The order of the 1s 3ℓ levels of charges −1, −1, +2 with masses 5, 1, ∞

Particles 1, 2 and 3 have charges −1, −1, +2 and masses 5, 1, ∞, and move in continuous space. With ħ = 1,
H = p₁²/10 + p₂²/2 − 2/r₁ − 2/r₂ + 1/r₁₂,
where r₁ and r₂ are measured from particle 3.
Without the repulsion, the third S, the second P° and the lowest D levels coincide, in the shell 1s 3ℓ. The mark ° means odd parity. In all these sectors the continuum starts at E∞ = −10, the 1s energy of the pair (1, 3). Prove in which order the levels lie, by enclosing their binding energies B = E∞ − E.

Bounds and intervals are rounded outwards (lower ends down, upper ends up). So are the percentages, which come from the printed intervals.

First-order perturbation theory, which proves no order, starts from B = 0.22222 and raises the energies by these amounts:
level | direct repulsion | B
S | 0.21853 | 0.00369
P° | 0.22219 | 0.00003
D | 0.22222 | 0.00000
It suggests the energy order S < P° < D.

A proof needs an upper bound on one level to fall below a lower bound on another. Bazley's projection replaces 1/r₁₂ by the inverse of the matrix of r₁₂ on j hydrogenic states, which by Cauchy–Schwarz lowers every level. It bounds B for each level and for the next one of its sector:
level | j | B ≤ | next level's B ≤ | exponents of r₁, r₂ in its trial function
S | 13 | 0.0622 | 0.0341 | (10, 0.43) (10, 1.6) (10, 6.2)
P° | 11 | 0.0565 | 0.0317 | (10, 0.43) (10, 2.2) (10, 11)
D | 9 | 0.0557 | 0.0313 | (10, 0.43) (10, 1.3) (10, 3.9)

With ρ the bound on the next level, Temple's inequality E ≥ ⟨H⟩ − σ²/(ρ − ⟨H⟩) turns a function of small variance σ² into a lower bound, and Lehmann's method picks the best one. Rayleigh–Ritz gives the upper bound. The functions are those exponentials times angular factors and polynomials of degree up to Ω in r₁, r₂, r₁₂. Some exponents were tuned beforehand with dozens of terms, which the times leave out. Brackets give the best interval for B so far, Bazley's bound included. A level is refined, up to Ω = 11 or 380 terms, only while its interval overlaps another's, and otherwise keeps its last one.
Ω = 2 (up to 17 terms, 0.06 s): S [0.0520, 0.0622], P° [0.0550, 0.0565], D [0.055545, 0.055585]. Nothing new is decided.
Ω = 3 (up to 43 terms, 0.2 s): S [0.0561, 0.0622], P° [0.05553, 0.05571], D [0.0555559, 0.0555571]. In energy, this puts S below P° and D.
Ω = 4 (up to 90 terms, 0.5 s): P° [0.055565, 0.055578], D [0.055556148, 0.055556237]. In energy, this puts P° below D.

So the energies obey S < P° < D. Between neighbours whose order is proved, B falls by 0.93 to 11% from S to P° and 0.015 to 0.040% from P° to D. First order has every proved pair right. Upper bounds on the energies alone would have put, for example, D below P° at Ω = 3.